Ground-state energy of a 1:1 mixture of point ions with Z = 1 and 2 in 3 dimensions

Classical point ions of the species P and Q, with charges Z = 1 and 2, fill space in the proportions 1:1. The pair energy is Z_i Z_j/r. A rigid background of charge density −1 neutralizes them, so a formula unit takes the volume 3. Bound E₀, the infimum of the energy per formula unit PQ over all periodic arrangements, with any cell.

Bounds are rounded outwards (lower ones down, upper ones up). Gaps and other differences come from the printed bounds.

Spread each charge over a ball of radius a. That can only lower the repulsions, and the smeared system's field energy is nonnegative. Undoing the self-energy and the change in the background's attraction leaves −3Z²/(5a) − 2πZa²/5 per particle (Onsager, Lieb and Narnhofer). With one radius for all, the best volume is ΣZ²/ΣZ = 5/3, so a = 0.7355 and E₀ ≥ −6.1183 (bounds use the unrounded a). It's better to let each cover just the background that it neutralizes, which gives −0.9Z²/a:
species | a | bound per particle | number
P | 0.62035 | −1.450793 | 1
Q | 0.78159 | −4.605980 | 1
The sum is E₀ ≥ −6.0568.

Neutral crystals can coexist as thick slabs, and their energies add. The table gives Ewald energies per particle. It has the pure crystals and the best compounds tried (overall or for this composition), whose free parameters are tuned within a range.
formula | structure type | if unmixed | change | value, at most
P | bcc | – | – | −1.444230
Q | bcc | – | – | −4.585146
PQ | CsCl | −3.014688 | −0.00043 | −3.015121
PQ | NaTl | −3.014688 | 0.025 | −2.990178
PQ | NiAs (c/a = 2) | −3.014688 | 0.033 | −2.981300
PQ₂ | MoSi₂ (c/a = 3.38) | −3.538174 | −0.00038 | −3.538551
P₂Q | MgCu₂ | −2.491202 | −0.0052 | −2.496429
P₂Q | MoSi₂ (c/a = 2.98) | −2.491202 | 0.0017 | −2.489548
The lowest combination with the right composition is (1/2) Q + (1/2) P₂Q, with E ≤ −6.03721. Here P₂Q is Fd-3m (origin choice 1) with a = 3.175, Q at (0, 0, 0), P at (5/8, 5/8, 5/8). This state is 0.01959 above the better smearing bound. Overlaps account (from unrounded values) for 3.1% (P–P), 1.9% (P–Q) and 25.6% (Q–Q), and field energy for the rest.

More generally, replace each pair energy by a smooth h_ij(r) that is no larger. If the matrix of Fourier transforms ĥ_ij(k) is positive semidefinite, the sum of h over all pairs and self-pairs is a sum of squares over k, so keeping k = 0 alone gives E₀ ≥ [Σ n_i n_j ∫(h_ij − v_ij)/3 − Σ n_i h_ii(0)]/2, where n = 1, 1 and v_ij is the true pair energy. A semidefinite program takes h_ij as a Gaussian-smoothed pair energy plus a polynomial in r² times a Gaussian, and interval arithmetic verifies it. Its dual is the relaxed optimum, a set of neighbour shells (uncertified, and counted only above 0.02 neighbours) that no crystal need have. The uniform balls aren't among these functions, which is why a low degree can do worse. The table has the nearest shell of each kind of pair. Gaps are relative to the size of the upper bound.
method | P around P | Q around P | Q around Q | lower bound | gap | seconds (per Gaussian width)
one radius | – | – | – | −6.1183 | 1.3% | –
own radii | – | – | – | −6.0568 | 0.32% | –
degree 3 | 12.8 at 1.17 | 2.45 at 1.33 | 15.5 at 1.50 | −6.0724 | 0.58% | 0.8
degree 7 | 4.56 at 1.14 | 7.15 at 1.29 | 8.29 at 1.45 | −6.0488 | 0.19% | 0.9
degree 15 | 3.24 at 1.13 | 7.93 at 1.29 | 7.5 at 1.45 | −6.04650 | 0.15% | 1.9
degree 25 | 2.96 at 1.13 | 8.14 at 1.29 | 7.33 at 1.45 | −6.04638 | 0.15% | 3.8
So −6.04638 ≤ E₀ ≤ −6.03721. For comparison, Q has 8 Q around Q at 1.37; P₂Q has 6 P around P at 1.12, 6 Q around P at 1.32 and 4 Q around Q at 1.37.

Do the species mix? For one species with Z = 1 at density 1, the same method proves an energy ε of at least −1.4481065 per particle. By scaling, a fully separated state, whatever its crystals, has E ≥ Σ n Z^(5/3) ε ≥ −6.04556, and the pure crystals above give E ≤ −6.02937. No trial state here is below −6.04556, so the bounds only show that mixing saves at most 0.01701 per formula unit.